The order of the low levels of Be₂⁶⁺ at R = 1 bohr

Two electrons move in the continuum around fixed nuclei: Be(1) and Be(2) are a distance R apart, where R = 1. In atomic units Ĥ = h₁ + h₂ + 1/r₁₂, with h = −∇²/2 − 4/r_Be(1) − 4/r_Be(2). Energies omit the nuclear repulsion, 16/1 = 16. The point group is D∞h, of whose rotations about the z axis only multiples of 45° are used to sort the states. Levels are numbered 1¹Σg⁺, 2¹Σg⁺, … in each sector. How much of their order can be proved?

Bounds are rounded outwards (lower ones down, upper ones up). Gaps come from the printed numbers.

The states of h below −1.61 are counted by the eigenvalues above 1 of its Birman–Schwinger kernel. Expanding that in 1300 Sturmians, with a bound on the rest, shows that eigenvalue number 30 is at most 0.966, so there are only 29: 5×σg + 4×σu + 4×πu + 2×πg + 2×δg + δu + φu. Gaussian orbitals |i⟩ approximate those, and 2×σg + πg + σu + πu more allow for correlation. Bounds on their residuals prove h ≥ Σ eᵢ|i⟩⟨i| − 1.61(1 − P), where P projects on all 36. These are the main ones used below, with their radius about the centre of charge and their e:

orbital | √⟨r²⟩ | e
1σg | 0.590 | −12.740
1σu | 0.663 | −11.132
1πu | 0.993 | −5.614
2σg | 1.41 | −4.617
3σg | 1.0 | −4.573
2σu | 1.6 | −3.923
1πg | 1.4 | −3.696
1δg | 1.6 | −3.112
2πu | 2.1 | −2.809

Without repulsion a configuration has its bare energy, the sum of its e. A state with an electron outside P is only known to lie above −12.740 − 1.61 = −14.350, a ceiling on every bound from these orbitals. Bazley's projection restores part of the repulsion: by Cauchy–Schwarz, 1/r₁₂ is at least the operator that is (Q r₁₂ Q)⁻¹ on a set Q of configurations and 0 elsewhere, so that replacement lowers every level. Here Q holds all 1296 products, and the true Ĥ in the same space gives upper bounds (22 s). Each gap is relative to the level's distance below the one-electron ion at −12.737.

level | leading configuration (uncertified) | its bare energy | lower | upper | gap
1¹Σg⁺ | (1σg)² 95% | −12.740 − 12.740 = −25.480 | −23.928 | −23.848 | 0.72%
1³Σu⁺ | 1σg 1σu over 99% | −12.740 − 11.132 = −23.872 | −22.858 | −22.840 | 0.18%
1¹Σu⁺ | 1σg 1σu 98% | −12.740 − 11.132 = −23.872 | −21.687 | −21.426 | 3.0%
2¹Σg⁺ | (1σu)² 94% | −11.132 − 11.132 = −22.264 | −20.565 | −20.366 | 2.6%
1³Πu | 1σg 1πu 99% | −12.740 − 5.614 = −18.354 | −17.370 | −17.343 | 0.59%
1¹Πu | 1σg 1πu 97% | −12.740 − 5.614 = −18.354 | −17.242 | −17.178 | 1.4%
1³Σg⁺ | 1σg 2σg 98% | −12.740 − 4.617 = −17.357 | −16.588 | −16.572 | 0.42%
3¹Σg⁺ | 1σg 2σg 96% | −12.740 − 4.617 = −17.357 | −16.511 | −16.467 | 1.2%
2³Σg⁺ | 1σg 3σg 97% | −12.740 − 4.573 = −17.313 | −16.324 | −16.260 | 1.8%
4¹Σg⁺ | 1σg 3σg 93% | −12.740 − 4.573 = −17.313 | −16.202 | −16.040 | 4.9%
2³Σu⁺ | 1σg 2σu 97% | −12.740 − 3.923 = −16.663 | −15.968 | −15.949 | 0.59%
2¹Σu⁺ | 1σg 2σu 93% | −12.740 − 3.923 = −16.663 | −15.936 | −15.900 | 1.1%
1¹Πg | 1σu 1πu 60% | −11.132 − 5.614 = −16.746 | −15.862 | −15.840 | 0.71%
1³Πg | 1σu 1πu 70% | −11.132 − 5.614 = −16.746 | −15.829 | −15.803 | 0.85%
2³Πg | 1σg 1πg 69% | −12.740 − 3.696 = −16.436 | −15.567 | −15.524 | 1.5%
2¹Πg | 1σg 1πg 57% | −12.740 − 3.696 = −16.436 | −15.467 | −15.378 | 3.4%
1³Δg | 1σg 1δg 97% | −12.740 − 3.112 = −15.852 | −15.214 | −15.168 | 1.9%
1¹Δg | 1σg 1δg 97% | −12.740 − 3.112 = −15.852 | −15.211 | −15.160 | 2.1%
2³Πu | 1σg 2πu 97% | −12.740 − 2.809 = −15.549 | −14.998 | −14.977 | 0.94%
2¹Πu | 1σg 2πu 94% | −12.740 − 2.809 = −15.549 | −14.970 | −14.935 | 1.6%
3³Σu⁺ | 1σu 2σg 91% | −11.132 − 4.617 = −15.749 | −14.959 | −14.937 | 1.0%
3¹Σu⁺ | 1σu 2σg 86% | −11.132 − 4.617 = −15.749 | −14.903 | −14.854 | 2.3%

The same calculation puts every other level at −14.756 or above, so exactly 7·1 + 5·2 + 5·3 + 5·6 = 62 states lie lower, counting each level's spin and spatial degeneracy. The proved order is 1¹Σg⁺ < 1³Σu⁺ < 1¹Σu⁺ < 2¹Σg⁺ < 1³Πu < 1¹Πu < 1³Σg⁺ < 3¹Σg⁺ < 2³Σg⁺ < 4¹Σg⁺ < 2³Σu⁺ < 2¹Σu⁺ < 1¹Πg < 1³Πg < 2³Πg < 2¹Πg < {1³Δg, 1¹Δg} < 2³Πu < {2¹Πu, 3³Σu⁺} < 3¹Σu⁺, with overlapping enclosures in braces. Repulsion puts 2¹Πu below 3¹Σu⁺, although 1σg 2πu starts 0.200 above 1σu 2σg.

Separate Temple–Lehmann bounds with correlated Gaussians narrow 1¹Σg⁺ to [−23.8533671, −23.8533228], 1³Σu⁺ to [−22.8411515, −22.8411378] and 1¹Σu⁺ to [−21.4451612, −21.4451254].

Where one configuration makes up at least half of both a triplet and a singlet of the same symmetry, the best of these enclosures test Hund's rule. The means are those of the pure configuration in each spin:

configuration | levels | ⟨r₁₂⟩ | ⟨1/r₁₂⟩ | singlet − triplet | lower level
1σg 1σu | 1³Σu⁺, 1¹Σu⁺ | 1.06, 0.530 | 1.04, 2.56 | [1.3959766, 1.3960261] | triplet
1σg 1πu | 1³Πu, 1¹Πu | 1.12, 1.02 | 1.04, 1.25 | [0.101, 0.192] | triplet
1σg 2σg | 1³Σg⁺, 3¹Σg⁺ | 1.43, 1.41 | 0.814, 0.956 | [0.061, 0.121] | triplet
1σg 3σg | 2³Σg⁺, 4¹Σg⁺ | 1.10, 1.07 | 1.09, 1.34 | [0.058, 0.284] | triplet
1σg 2σu | 2³Σu⁺, 2¹Σu⁺ | 1.60, 1.59 | 0.750, 0.848 | [0.013, 0.068] | triplet
1σu 1πu | 1³Πg, 1¹Πg | 1.12, 1.10 | 1.05, 1.15 | [−0.059, −0.011] | singlet
1σg 1πg | 2³Πg, 2¹Πg | 1.39, 1.38 | 0.864, 0.936 | [0.057, 0.189] | triplet
1σg 1δg | 1³Δg, 1¹Δg | 1.64, 1.63 | 0.706, 0.719 | [−0.043, 0.054] | undecided
1σg 2πu | 2³Πu, 2¹Πu | 2.08, 2.07 | 0.589, 0.640 | [0.007, 0.063] | triplet
1σu 2σg | 3³Σu⁺, 3¹Σu⁺ | 1.46, 1.43 | 0.833, 0.915 | [0.034, 0.105] | triplet